Ising model on the honeycomb lattice, with J₁, J₂, W and h

The infinite honeycomb lattice consists of the integer points (x, y) with x − y not divisible by 3, with metric R² = x² + xy + y². Each site has a spin σ = ±1, and H = Σ J σᵢσⱼ + Σ W σᵢσⱼσₖ − Σ h σᵢ, counting each pair once, with couplings labelled by symmetry class. W acts on every image of the triangle (1,0), (2,0), (0,1) (3 per site).

class | R² | example | pairs per site
1 | 1 | (1,0) to (0,1) | 3/2
2 | 3 | (2,0) to (0,1) | 3

Bound the ground-state energy per site, E₀, for (J₁, J₂, W, h) = (−4, 2, 1, 5), (5, 2, 1, 17), (4, 1, 1, 2), (3, 1, −1, 1) and (3, 1, −1, 6).

With spatial averages M = ⟨σ⟩, C = ⟨σᵢσⱼ⟩ and T = ⟨σᵢσⱼσₖ⟩, the energy per site is E = (3/2)J₁C₁ + 3J₂C₂ + 3WT − hM. An inequality that holds in every state of a small cluster can be averaged over all the cluster's symmetry images. That makes it a linear constraint on these moments in any configuration, periodic or not. Below, a, b, c, … are the values on a cluster's sites, in order, and brackets give the classes of their pairs. Each step adds a constraint that the last optimum violates, and minimizes E again. The steps were picked from a wider search, with the final certificate known.

For (−4, 2, 1, 5), E = −5M − 6C₁ + 6C₂ + 3T. Term by term, E ≥ −20 at the moments (M, C₁, C₂, T) = (1, 1, −1, −1).
On the pair a (2,0), b (0,1) [in class 2], L₁ = ⟨(1−a)(1−b)⟩ = 1 − 2M + C₂ ≥ 0. It was −2 at the last optimum; now linear programming gives E ≥ −15 at (0, 1, −1, −1).
On the triangle a (1,0), b (2,0), c (0,1) [ab, ac in class 1; bc in 2], ⟨(b+c−a)²⟩ = 3 − 4C₁ + 2C₂ ≥ 1, as the sum is odd, so L₂ = 1 − 2C₁ + C₂ ≥ 0. It was −2; now E ≥ −9 at (0, 0, −1, −1).
On (2,0), (0,1), (1,2) [all pairs in class 2], (a+b+c)² ≥ 1 gives L₃ = 1 + 3C₂ ≥ 0. It was −2; now E ≥ −26/3 at (1/3, 1/3, −1/3, −1).
On (1,0), (2,0), (0,1) [ab, ac in 1; bc in 2; abc in T], L₄ = ⟨(1+a)(1−b)(1−c)⟩ = 1 − M − 2C₁ + C₂ + T ≥ 0. It was −4/3; now E ≥ −14/3 at (1/3, 1/3, −1/3, 1/3).
The certificate is E + 14/3 = L₁ + (2/3)L₃ + 3L₄, in which no term is negative. From above, a search of periodic cells suggests σ = −1 only where x ≡ 0 mod 3 (6-site √3×√3 cell). Per cell 4 of 9 and 12 of 18 pairs are antiparallel, and the moments are (1/3, 1/9, −1/3, −1/9), so E₀ = −14/3.
Relative to the ordering energy (a uniformly random configuration’s energy minus this one’s), 14/3, the gap went 329%, 221%, 93%, 86%, 0, and dropping one constraint reopens it to 29% (L₁), 29% (L₃) or 86% (L₄). The simpler choice of σ = −1 only where x − y ≡ 1, 2 mod 6 (4-site cell) has moments (0, 1/3, −1/3, 0), so the certificate's nonzero term is L₁ = 2/3, and it lies 2/3 above the lower bound.

For (5, 2, 1, 17), E = −17M + (15/2)C₁ + 6C₂ + 3T. With L₁ to L₄, E ≥ −43/2 at (1, −1, 1, −1).
On (1,0), (0,1) [in class 1], L₅ = ⟨(1−a)(1−b)⟩ = 1 − 2M + C₁ ≥ 0. It was −2; now E ≥ −79/6 at (1/3, −1/3, −1/3, −1).
On the centred triangle a (1,−1), b (1,0), c (2,0), d (0,1) [ab, bc, bd in 1; ac, ad, cd in 2], ⟨(a+b+c+d−1)²⟩ = 5 − 8M + 6C₁ + 6C₂ ≥ 1, so L₆ = 2 − 4M + 3C₁ + 3C₂ ≥ 0. It was −4/3; now E ≥ −373/34 at (7/17, −3/17, 1/17, −1).
On (1,0), (2,0), (0,1) [bc in class 2; abc in T], ⟨(1−a)(1−b)(1+c) + (1−a)(1+b)(1−c)⟩ = 2 − 2M − 2C₂ + 2T, so L₇ = 1 − M − C₂ + T ≥ 0. It was −8/17; now E ≥ −10 at (1/2, 0, 0, −1/2).
The certificate is E + 10 = (15/8)L₁ + (3/8)L₅ + (19/8)L₆ + 3L₇. Take σ = −1 only at (0,1), (2,1), with periods (2,2), (−2,4) (8-site 2×2 cell). Per cell 6 of 12 and 12 of 24 pairs are antiparallel, which matches the optimum, so E₀ = −10.
Relative to the ordering energy, 10, the gap went 115%, 32%, 9.7%, 0, and dropping one constraint reopens it to 5.0% (L₅), 32% (L₆) or 9.7% (L₇). Dropping just L₁ costs nothing. For general couplings the multipliers are (6J₂ + 3h − 9J₁ − 3W)/8 on L₁, (3J₁ − 18J₂ − 27W + 3h)/8 on L₅, (3J₁ + 6J₂ + 9W − h)/8 on L₆ and 3W on L₇. Varying h alone, the proof holds for 16 ≤ h ≤ 36. Above 36 the structure is beaten by σ = +1 everywhere, with moments (1, 1, 1, 1).

For (4, 1, 1, 2), E = −2M + 6C₁ + 3C₂ + 3T. With L₁ to L₇, E ≥ −9 at (−1/2, −1, −1/3, −1).
On the sites of L₂, (a+b+c)² ≥ 1 gives L₈ = 1 + 2C₁ + C₂ ≥ 0. It was −4/3; now E ≥ −68/11 at (1/11, −5/11, −1/11, −1).
On the centred triangle a (1,−1), b (1,0), c (2,0), d (0,1) [ac, ad, cd in class 2; abc, abd, bcd in T], ⟨(1−a)(1+b)(1−c)(1−d) + (1+a)(1+b)(1+c)(1+d)⟩ = 2 + 2M + 6C₂ + 6T, so L₉ = 1 + M + 3C₂ + 3T ≥ 0. It was −24/11; now E ≥ −26/5 at (1/5, −3/5, 1/5, −3/5).
On a cluster of 9 sites, optimized weights (not listed), checked on all 2⁹ states, give L₁₀ = 16 − 7M + 21C₁ + 9C₂ + 9T ≥ 0. It was −8/5; now E ≥ −19/4 at (1/4, −1/2, 1/6, −7/12).
The certificate is E + 19/4 = (1/32)L₆ + (3/64)L₇ + (9/64)L₉ + (9/32)L₁₀. Take σ = −1 only where 2x − 5y ≡ 1, 2, 5, 13, 16, 17 mod 24 (16-site cell). Per cell 18 of 24 and 20 of 48 pairs are antiparallel, which matches the optimum, so E₀ = −19/4.
Relative to the ordering energy, 19/4, the gap went 89%, 30%, 9.5%, 0, and dropping one constraint reopens it to 8.3% (L₉) or 9.5% (L₁₀). Dropping just L₆ or L₇ costs nothing. As C₁ = −1/2 − (5/48)L₆ − (5/32)L₇ − (13/96)L₉ + (1/16)L₁₀, any configuration within ε of E₀ has −1/2 − (10/3)ε ≤ C₁ ≤ −1/2 + (2/9)ε.

For (3, 1, −1, 1), E = −M + (9/2)C₁ + 3C₂ − 3T. With L₁ to L₁₀, E ≥ −11/2 at (0, −1/3, −1/3, 1).
On the sites of L₄, L₁₁ = ⟨(1−a)(1−b)(1−c)⟩ = 1 − 3M + 2C₁ + C₂ − T ≥ 0. It was −1; now E ≥ −31/6 at (−1/3, −1/3, −1/3, 1).
On the sites of L₉, ⟨(1−a)(1−b)(1−c)(1−d) + (1+a)(1−b)(1+c)(1+d)⟩ = 2 − 2M + 6C₂ − 6T, so L₁₂ = 1 − M + 3C₂ − 3T ≥ 0. It was −8/3; now E ≥ −9/2 at (−1/3, −7/9, 5/9, 1).
On a (2,−2), b (3,−2), c (0,−1), d (1,−1), e (3,−1), f (−1,0), g (1,0), k (2,0), l (−1,1), m (0,1), o (2,1), p (0,2), r (1,2), add these lines, whose means follow the arrows:
  −2(a + c + e + l + o + p) − 3(b + f + r) − 6(d + g + k + m) → −45M
  6(dg + gk + gm) + 5(ab + ad + be + cd + cf + ek + fl + ko + lm + mp + or + pr) → 78C₁
  4(ac + dk + dm + eo + km + lp) + 3(ag + cg + eg + gl + go + gp) + ae + cl + op → 45C₂
  2(am + ck + do + dp + em + kl) − 2(af + bc + bo + er + fp + lr) → 0, in a further class 4, with R² = 7
  4(ap + co + el) − 4(bf + br + fr) → 0, in a further class 6, with R² = 12
  −2(abd + bek + cdf + flm + kor + mpr) − 3(abe + adg + cdg + cfl + egk + gko + glm + gmp + opr) − 4(acd + dgk + dgm + eko + gkm + lmp) → −63T
Over 2¹³ states the least sum is −57, so L₁₃ = 19 − 15M + 26C₁ + 15C₂ − 21T ≥ 0. It was −80/9; now E ≥ −347/86 at (−41/43, −29/43, 15/43, 1).
On the sites of L₄, L₁₄ = ⟨(1+a)(1+b)(1+c)⟩ = 1 + 3M + 2C₁ + C₂ + T ≥ 0. It was −80/43; now E ≥ −13/4 at (−1/8, −1/2, 0, 3/8).
The certificate is E + 13/4 = (5/32)L₁₂ + (9/64)L₁₃ + (27/64)L₁₄. Take σ = +1 only where 2x − 5y ≡ 1, 2, 5, 13, 16, 17 mod 24 (16-site cell). Per cell 18 of 24 and 20 of 48 pairs are antiparallel, and the moments are (−1/4, −1/2, 1/6, 7/12), so E₀ = −13/4.
Relative to the ordering energy, 13/4, the gap went 69%, 59%, 38%, 24%, 0, and dropping one constraint reopens it to 12% (L₁₂), 38% (L₁₃) or 24% (L₁₄). The simpler choice of σ = −1 only where x + y ≡ 0 mod 2 (4-site cell) has moments (0, −1/3, −1/3, 0), so the certificate's nonzero term is L₁₃ = 16/3, and it lies (9/64)·(16/3) = 3/4 above the lower bound.

For (3, 1, −1, 6), E = −6M + (9/2)C₁ + 3C₂ − 3T. With L₁ to L₁₄, E ≥ −21/8 at (−1/8, −1/2, 0, 3/8).
The certificate is E + 21/8 = (9/64)L₈ + (231/128)L₁₁ + (15/64)L₁₂ + (3/128)L₁₃. Take σ = +1 only at (0,−1), (1,0), (5,0), (0,1), (2,1), (1,3), (0,4), (1,5), with periods (3,3), (−3,6) (18-site 3×3 cell). Per cell 20 of 27 and 28 of 54 pairs are antiparallel, and the moments are (−1/9, −13/27, −1/27, 1/3), so −21/8 ≤ E₀ ≤ −47/18. The gap, (3/128)·(16/27) = 1/72, comes from L₁₃ = 16/27. The search did not close it.
Relative to the ordering energy, 47/18, the gap is 0.53%, and dropping one constraint widens it to 60% (L₁₁), 21% (L₁₂) or 8.5% (L₁₃). Dropping just L₈ costs nothing. The simpler choice of σ = −1 only where x + y ≡ 0 mod 2 (4-site cell) has moments (0, −1/3, −1/3, 0), so the certificate's nonzero term is L₁₃ = 16/3, and it lies (3/128)·(16/3) = 1/8 above the lower bound.

The searches whose results were kept took 2 s.